Particular solutions in a notched quadrilateral

The vertices are A(0, 0), B(9, 0), C(0, 4) and D(1, 1), anticlockwise. Enclose the lowest eigenvalues of the continuum −∇² with hard walls.

Bounds are rounded outwards (lower ones down, upper ones up), and the relative error ε is rounded up.

In polar coordinates about a corner, with θ = 0 on the next side and continuous across the polygon, write [ν] = J_ν(1.39r) sin νθ. If ν is a multiple of 180°/angle, this vanishes on both adjacent sides. The sum u of the terms below solves −∇²u = 1.39²u exactly, and is fitted to be small on the walls. Every fit starts from an accurate finite-element estimate of the level.

corner | angle | terms | r, θ at (2.5, 1.5) | value there
A | 45° | −0.01[4] | 2.915, 31.0° | −0.002
B | 23.96° | 0.01[7.512] | 6.671, 11.0° | 0.003
C | 47.60° | 0.01[3.781] − 0.09[7.563] | 3.536, 26.6° | 0.005
D | 243.43° | 0.92[0.739] − 0.94[1.479] − 0.36[2.218] + 1.11[2.958] + 1.1[3.697] − 0.22[4.437] + 0.54[5.176] + 0.61[5.915] + 0.36[6.655] + 0.13[7.394] | 1.581, 153.4° | 0.993

side | u at its midpoint, corner by corner | proved bound on its size along the side
AB | 0.0174 − 0.0212 = −0.0038 | 0.013
BC | −0.0020 − 0.0067 = −0.0087 | 0.014
CD | 0.00150 − 0.00103 = 0.00047 | 0.00085
DA | −0.00014 − 0.00017 = −0.00031 | 0.00079

On the disc of radius 1.25 about (2.5, 1.5), the angular mean of u is 0.999 J₀(1.39r), whose square integrates to 0.999²π×1.25²(J₀² + J₁²), with J₀ = 0.376 and J₁ = 0.580 at the rim. So ‖u‖ ≥ 1.52. Then ε = (wall maximum)√area/‖u‖ ≤ 0.014√16/1.52 ≤ 0.037, and Moler–Payne puts a level between 1.39²/(1 ± ε), in [1.86, 2.01]. It is λ₁, since finite elements prove λ₂ ≥ 3.31. Longer sums, with the wavenumber refitted, give:

terms | relative error ε | lower | upper | time
16 | 0.018 | 1.902 | 1.973 | 0.1 s
24 | 0.0079 | 1.922 | 1.954 | 0.2 s
32 | 0.0011 | 1.9355 | 1.9399 | 0.4 s
40 | 0.00029 | 1.9371 | 1.9383 | 0.4 s
48 | 0.00022 | 1.93729 | 1.93815 | 0.5 s

With one corner left out and all 32 terms placed at the others, ε is 0.27 without D (ν = 0.739), 0.00072 without C (ν = 3.781), 0.00069 without B (ν = 7.512) and 0.00066 without A (ν = 4).

Higher levels are enclosed in the same way, and numbered by finite-element bounds on their neighbours.

level | the one before ≤ | the next ≥ | ε, 48 terms | enclosure
2 | 1.94 | 4.77 | 0.00015 | 3.3558 to 3.3569
3 | 3.36 | 5.57 | 8.9×10⁻⁵ | 4.85812 to 4.85900
4 | 4.86 | 6.71 | 0.0024 | 5.667 to 5.695